Bazley's projection for a perturbed Coulomb problem in two dimensions

(a) A particle in two dimensions has H = −∇² + V with V = V₀ + P, V₀ = −1/r and P = r/(2(r + 2)) (ħ²/2m = 1). E₀ is its lowest energy. Bound E₀ from below using only matrix elements of 1/P.
(b) As in (a), with V₀ = −2/r.
(c) As in (a), with V₀ = −3/r.

Bounds are rounded outwards (lower ones down, upper ones up). Gaps and percentages come from the rounded numbers as printed.

(a) The ground state has no node, so work among radial states. Here ∇²ψ = ψ″ + ψ′/r, with weight r.

With V₀ alone the levels are eₙ = −1/(2n + 1)², so E₀ ≥ −1. As P > 0, Cauchy–Schwarz gives P ≥ Σ|φᵢ⟩(M⁻¹)ᵢⱼ⟨φⱼ| over the first few eigenfunctions, with Mᵢⱼ = (φᵢ, φⱼ/P). This leaves all other levels unmoved. Here 1/P = 2 + 4/r. In units of ‖φ₀‖², the weighted integral of rⁿe^(−kr) is 4(n + 1)!/k^(n + 2).

Start with φ₀ = e^(−r):
  M₀₀ = ∫(4/r + 2)e^(−2r) = 8 + 2 = 10
The lowest level moves to −1 + 1/10 = −9/10, which is under e₁ = −1/9 and so bounds E₀.

Add φ₁ = (1 − 2r/3)e^(−r/3), of energy −1/9 and squared norm 27:
  M₀₁ = ∫(4/r − 2/3 − 4r/3)e^(−4r/3) = 12 − 3/2 − 9/2 = 6
  M₁₁ = ∫(4/r − 10/3 − 8r/9 + 8r²/9)e^(−2r/3) = 24 − 30 − 24 + 108 = 78
On this span the operator is diag(e) + M⁻¹diag(‖φ‖²) = [[−111/124, −27/124], [−1/124, 281/1116]]. Its characteristic equation 2232E² + 1436E − 507 = 0 has no root below −0.897, which is under e₂ = −1/25 and so bounds E₀.

Upper bound. Take ψ = (2 + r)φ with φ = e^(−4r/3), where the prefactor cancels the denominator of P. Averaging over the normalized φ², ⟨rⁿ⁺¹⟩/⟨rⁿ⟩ = 3(n + 2)/8, so ⟨1/r⟩ = 8/3, ⟨r⟩ = 3/4 and ⟨r²⟩ = 27/32. Then
  norm = ⟨r² + 4r + 4⟩ = 27/32 + 3 + 4 = 251/32
  kinetic = ⟨16r²/9 + 40r/9 + 25/9⟩ = 3/2 + 10/3 + 25/9 = 137/18
  potential = ⟨r²/2 − 4 − 4/r⟩ = 27/64 − 4 − 32/3 = −2735/192
and E₀ ≤ (137/18 − 2735/192)/(251/32) = −3821/4518 < −0.8457.

So −0.8970 ≤ E₀ ≤ −0.8457, a gap of 35% of the shift that P causes (0.148). Numerically (uncertified) E₀ ≈ −0.85185. On the same scale the lower bounds −1.0000, −0.9000 and −0.8970 miss it by 100%, 33% and 31%, and the upper by 4.2%.

(b) With V₀ alone the levels are eₙ = −4/(2n + 1)², so E₀ ≥ −4. Here 1/P = 2 + 4/r. In units of ‖φ₀‖², the weighted integral of rⁿe^(−kr) is 16(n + 1)!/k^(n + 2).

Start with φ₀ = e^(−2r):
  M₀₀ = ∫(4/r + 2)e^(−4r) = 16 + 2 = 18
The lowest level moves to −4 + 1/18 = −71/18, which is under e₁ = −4/9 and so bounds E₀.

Add φ₁ = (1 − 4r/3)e^(−2r/3), of energy −4/9 and squared norm 27:
  M₀₁ = ∫(4/r − 10/3 − 8r/3)e^(−8r/3) = 24 − 15/2 − 9/2 = 12
  M₁₁ = ∫(4/r − 26/3 + 16r/9 + 32r²/9)e^(−4r/3) = 48 − 78 + 24 + 108 = 102
On this span the operator is diag(e) + M⁻¹diag(‖φ‖²) = [[−1111/282, −9/47], [−1/141, −133/846]]. Its characteristic equation 5076E² + 20796E + 3137 = 0 has no root below −3.941, which is under e₂ = −4/25 and so bounds E₀.

Upper bound. Take ψ = (2 + r)φ with φ = e^(−5r/2), where the prefactor cancels the denominator of P. Averaging over the normalized φ², ⟨rⁿ⁺¹⟩/⟨rⁿ⟩ = (n + 2)/5, so ⟨1/r⟩ = 5, ⟨r⟩ = 2/5 and ⟨r²⟩ = 6/25. Then
  norm = ⟨r² + 4r + 4⟩ = 6/25 + 8/5 + 4 = 146/25
  kinetic = ⟨25r²/4 + 20r + 16⟩ = 3/2 + 8 + 16 = 51/2
  potential = ⟨r²/2 − r − 8 − 8/r⟩ = 3/25 − 2/5 − 8 − 40 = −1207/25
and E₀ ≤ (51/2 − 1207/25)/(146/25) = −1139/292 < −3.9006.

So −3.9410 ≤ E₀ ≤ −3.9006, a gap of 44% of the shift that P causes (0.0926). Numerically (uncertified) E₀ ≈ −3.90745. On the same scale the lower bounds −4.0000, −3.9445 and −3.9410 miss it by 100%, 40% and 36%, and the upper by 7.4%.

(c) With V₀ alone the levels are eₙ = −9/(2n + 1)², so E₀ ≥ −9. Here 1/P = 2 + 4/r. In units of ‖φ₀‖², the weighted integral of rⁿe^(−kr) is 36(n + 1)!/k^(n + 2).

Start with φ₀ = e^(−3r):
  M₀₀ = ∫(4/r + 2)e^(−6r) = 24 + 2 = 26
The lowest level moves to −9 + 1/26 = −233/26, which is under e₁ = −1 and so bounds E₀.

Add φ₁ = (1 − 2r)e^(−r), of energy −1 and squared norm 27:
  M₀₁ = ∫(4/r − 6 − 4r)e^(−4r) = 36 − 27/2 − 9/2 = 18
  M₁₁ = ∫(4/r − 14 + 8r + 8r²)e^(−2r) = 72 − 126 + 72 + 108 = 126
On this span the operator is diag(e) + M⁻¹diag(‖φ‖²) = [[−1469/164, −27/164], [−1/164, −125/164]]. Its characteristic equation 328E² + 3188E + 2239 = 0 has no root below −8.958, which is under e₂ = −9/25 and so bounds E₀.

Upper bound. Take ψ = (2 + r)φ with φ = e^(−7r/2), where the prefactor cancels the denominator of P. Averaging over the normalized φ², ⟨rⁿ⁺¹⟩/⟨rⁿ⟩ = (n + 2)/7, so ⟨1/r⟩ = 7, ⟨r⟩ = 2/7 and ⟨r²⟩ = 6/49. Then
  norm = ⟨r² + 4r + 4⟩ = 6/49 + 8/7 + 4 = 258/49
  kinetic = ⟨49r²/4 + 42r + 36⟩ = 3/2 + 12 + 36 = 99/2
  potential = ⟨r²/2 − 2r − 12 − 12/r⟩ = 3/49 − 4/7 − 12 − 84 = −4729/49
and E₀ ≤ (99/2 − 4729/49)/(258/49) = −4607/516 < −8.9282.

So −8.9580 ≤ E₀ ≤ −8.9282, a gap of 44% of the shift that P causes (0.0674). Numerically (uncertified) E₀ ≈ −8.93263. On the same scale the lower bounds −9.0000, −8.9616 and −8.9580 miss it by 100%, 43% and 38%, and the upper by 6.6%.